A particle in a wavy disc with the harmonics 4 and 6

A hard wall follows (1.25ρ cos t, ρ sin t), with ρ = 1 + 0.05 cos 4t + 0.05 cos 6t. Bound the lowest eigenvalue λ of the continuum −∇² inside.

Bounds, including those on the sums u and v, are rounded outwards (lower ones down, upper ones up). Percentages come from the printed bounds.

The area is 1.253125π, so Faber–Krahn gives λ ≥ 4.615. In polar coordinates, these two sums solve −∇²ψ = k²ψ exactly, for k = 2.17 and 2.23:

u = J₀(2.17r) + 0.27 J₂(2.17r) cos 2θ + 0.31 J₄(2.17r) cos 4θ + 17 J₆(2.17r) cos 6θ
v = J₀(2.23r) + 0.19 J₂(2.23r) cos 2θ + 0.12 J₄(2.23r) cos 4θ + 13 J₆(2.23r) cos 6θ

Along the part of the wall that symmetry doesn't repeat, with each term rounded to four decimals and left out if that gives zero:

t | r, θ | u on the wall | v on the wall
0° | 1.375, 0.0° | −0.2545 + 0.1312 + 0.0403 + 0.1882 = 0.1052 | −0.2817 + 0.0924 + 0.0169 + 0.1664 = −0.0060
7.5° | 1.344, 6.0° | −0.2306 + 0.1278 + 0.0343 + 0.1347 = 0.0662 | −0.2592 + 0.0903 + 0.0144 + 0.1192 = −0.0353
15° | 1.266, 12.1° | −0.1627 + 0.1167 + 0.0207 + 0.0360 = 0.0107 | −0.1942 + 0.0830 + 0.0087 + 0.0319 = −0.0706
22.5° | 1.174, 18.3° | −0.0713 + 0.0980 + 0.0070 − 0.0272 = 0.0065 | −0.1048 + 0.0703 + 0.0030 − 0.0242 = −0.0557
30° | 1.103, 24.8° | 0.0059 + 0.0753 − 0.0031 − 0.0482 = 0.0299 | −0.0281 + 0.0542 − 0.0013 − 0.0429 = −0.0181
37.5° | 1.072, 31.5° | 0.0413 + 0.0512 − 0.0106 − 0.0475 = 0.0344 | 0.0073 + 0.0369 − 0.0045 − 0.0423 = −0.0026
45° | 1.075, 38.7° | 0.0376 + 0.0249 − 0.0164 − 0.0301 = 0.0160 | 0.0036 + 0.0180 − 0.0070 − 0.0268 = −0.0122
52.5° | 1.091, 46.2° | 0.0200 − 0.0048 − 0.0189 + 0.0066 = 0.0029 | −0.0140 − 0.0035 − 0.0080 + 0.0059 = −0.0196
60° | 1.095, 54.2° | 0.0153 − 0.0363 − 0.0154 + 0.0443 = 0.0079 | −0.0187 − 0.0262 − 0.0066 + 0.0395 = −0.0120
67.5° | 1.077, 62.6° | 0.0355 − 0.0655 − 0.0061 + 0.0475 = 0.0114 | 0.0014 − 0.0473 − 0.0026 + 0.0423 = −0.0062
75° | 1.044, 71.5° | 0.0741 − 0.0879 + 0.0045 + 0.0149 = 0.0056 | 0.0403 − 0.0635 + 0.0019 + 0.0133 = −0.0080
82.5° | 1.013, 80.7° | 0.1116 − 0.1009 + 0.0117 − 0.0195 = 0.0029 | 0.0781 − 0.0731 + 0.0050 − 0.0174 = −0.0074
90° | 1.000, 90.0° | 0.1271 − 0.1051 + 0.0141 − 0.0325 = 0.0036 | 0.0937 − 0.0762 + 0.0060 − 0.0290 = −0.0055

A fine grid with a bound on the second derivative proves u ≥ 0.0016 and v ≤ −0.0024 on the whole wall. As v(0) = 1, a nodal domain of v lies inside, so λ ≤ 2.23² = 4.9729. If u were negative somewhere inside, that nodal domain would have the level 2.17², and so by Faber–Krahn an area of at least 1.228π. For r ≤ 0.2, |Jₘ(x)| ≤ (x/2)ᵐ/m! gives u ≥ J₀(0.434) − 0.007 > 0. The remaining area 1.213125π is too small. So u is positive, and by Barta λ ≥ 2.17² = 4.7089. Linear programs for the coefficients, which must leave a margin for the gaps in the grid, give:

highest order | lower | upper | gap/upper | time
0 | 3.05 | 5.79 | 47% | 0.2 s
2 | 4.26 | 5.27 | 19% | 0.4 s
4 | 4.33 | 5.25 | 18% | 0.4 s
8 | 4.72 | 4.94 | 4.5% | 0.5 s
14 | 4.798 | 4.861 | 1.3% | 0.8 s
22 | 4.821 | 4.839 | 0.37% | 1.1 s
34 | 4.824 | 4.835 | 0.23% | 1.5 s

The best lower bound, 4.824, beats Faber–Krahn by 4.5%.